Quantum free energy of a crystal with the three-sublattice triangular structure at T = 1/8

An infinite planar crystal has lattice vectors (1, 1) and (−1, 2) along two unit axes at 60°, with A of mass 3 at (0, 0), B of mass 1 at (1, 0) and C of mass 8 at (2, 0). Each pair along a unit vector n has energy ½κ(n·(u − u′))² in its in-plane displacements, with κ = 1 at distance 1. With ħ and Boltzmann's constant 1, bound W, the excess of the quantum over the classical free energy per mode.

Bounds are rounded outwards (lower ones down, upper ones up), and the gaps between them come from the printed numbers.

W is the mean of g = T ln(sinh y/y), y = 4√x, over the eigenvalues x = ω² of D, the matrix of force constants with each row divided by the mass of its site. As a sum of T ln(1 + x/ν²) over Matsubara frequencies ν, g(x) has derivatives of alternating sign. Since (a − b)² ≤ 2a² + 2b² for each spring, x is at most twice the highest ω² of one atom with the rest clamped, so x ≤ 6.

Site A has three springs to mass 8 and three springs to mass 1, so its own block of D has eigenvalues 1, 1 and it adds to tr D² 2×1² + 3×1/24 + 3×1/3 = 25/8.
Site B has three springs to mass 8 and three springs to mass 3, so its own block of D has eigenvalues 3, 3 and it adds to tr D² 2×3² + 3×1/8 + 3×1/3 = 155/8.
Site C has three springs to mass 3 and three springs to mass 1, so its own block of D has eigenvalues 3/8, 3/8 and it adds to tr D² 2×(3/8)² + 3×1/24 + 3×1/8 = 25/32.

For k = 0, 1, …, the moments mₖ = ⟨xᵏ⟩ begin 1, 35/24, 745/192, 18587/1536, 483361/12288, 4240985/32768. The means of (6 − x)xᵏ begin 109/24, 935/192, 17173/1536, 408815/12288, 3492791/32768.

A Gauss, Radau or Lobatto rule replaces the spectrum by a few weighted nodes with the same moments up to order K, fixing none, one or both ends of x's range as nodes. The others are the roots of a polynomial that is orthogonal under the weight which vanishes at those ends. The rule integrates a Hermite interpolant of g, whose remainder has one sign, so rules with a node at 0 give lower bounds and the others upper bounds.
K = 1: Lobatto gives (109/144) g(0) + (35/144) g(6), so W ≥ 0.207.
   Gauss gives g(35/24), so W ≤ 0.321.
K = 2: Radau gives (202/447) g(0) + (245/447) g(149/56), so W ≥ 0.271.
   Radau gives 0.92165 g(935/872) + 0.078349 g(6) ≈ 0.234 + 0.067, so W ≤ 0.301.
K = 3: Lobatto gives 0.40342 g(0) + 0.57264 g(2.2959) + 0.023941 g(6) ≈ 0 + 0.2552 + 0.0204, so W ≥ 0.2756.
   Gauss, from the roots of 4040x² − 14843x + 5970, gives 0.63747 g(0.45974) + 0.36253 g(3.2143) ≈ 0.08103 + 0.20429, so W ≤ 0.2854.
K = 4: Radau, from the roots of 127360x² − 511720x + 304737, gives 0.1728 g(0) + 0.49295 g(0.72709) + 0.33424 g(3.2908) ≈ 0 + 0.09179 + 0.19140, so W ≥ 0.2831.
   Radau, from the roots of 443392x² − 1583560x + 606459, gives 0.62394 g(0.43626) + 0.373573 g(3.13520) + 0.0024839 g(6) ≈ 0.0758 + 0.2070 + 0.0021, so W ≤ 0.2849.
K = 5: Lobatto, from the roots of x² − 3.974430x + 2.292916, gives 0.1628 g(0) + 0.498707 g(0.700317) + 0.338253 g(3.27411) + 0.0002669 g(6) ≈ 0 + 0.090068 + 0.193030 + 0.000228, so W ≥ 0.28332.
   Gauss, from the roots of 30333312x³ − 138280072x² + 132846877x − 24240264, gives 0.3911 g(0.2386) + 0.28274 g(1.0124) + 0.32614 g(3.3077) ≈ 0.02790 + 0.06852 + 0.18742, so W ≤ 0.28384.

Gaps are relative to the last row's midpoint, W ≈ 0.284, and some odd K are skipped.
K | W ≥ | W ≤ | gap/W
6 | 0.28358 | 0.28379 | 0.074%
7 | 0.283636 | 0.283730 | 0.033%
8 | 0.283708 | 0.283727 | 0.0067%
10 | 0.2837121 | 0.2837138 | 0.00060%
12 | 0.28371263 | 0.28371299 | 0.00013%
13 | 0.28371266 | 0.28371279 | 4.6×10⁻⁵%
These rules and 18 exact moments took 0.3 s. The Wigner–Kirkwood series begins 35/72 − 149/216 + 18587/8505 − 483361/56700 ≈ −6.543, with growing terms. At K = 8, knowing only x ≤ 12 gives W ≤ 0.283728, and having no ceiling W ≤ 0.283730, which multiply the gap by 1.1 and 1.2.

The derivatives of √x alternate too, so the K = 13 rules put the zero-point energy per mode at 0.5304 ≤ ⟨ω⟩/2 ≤ 0.5320.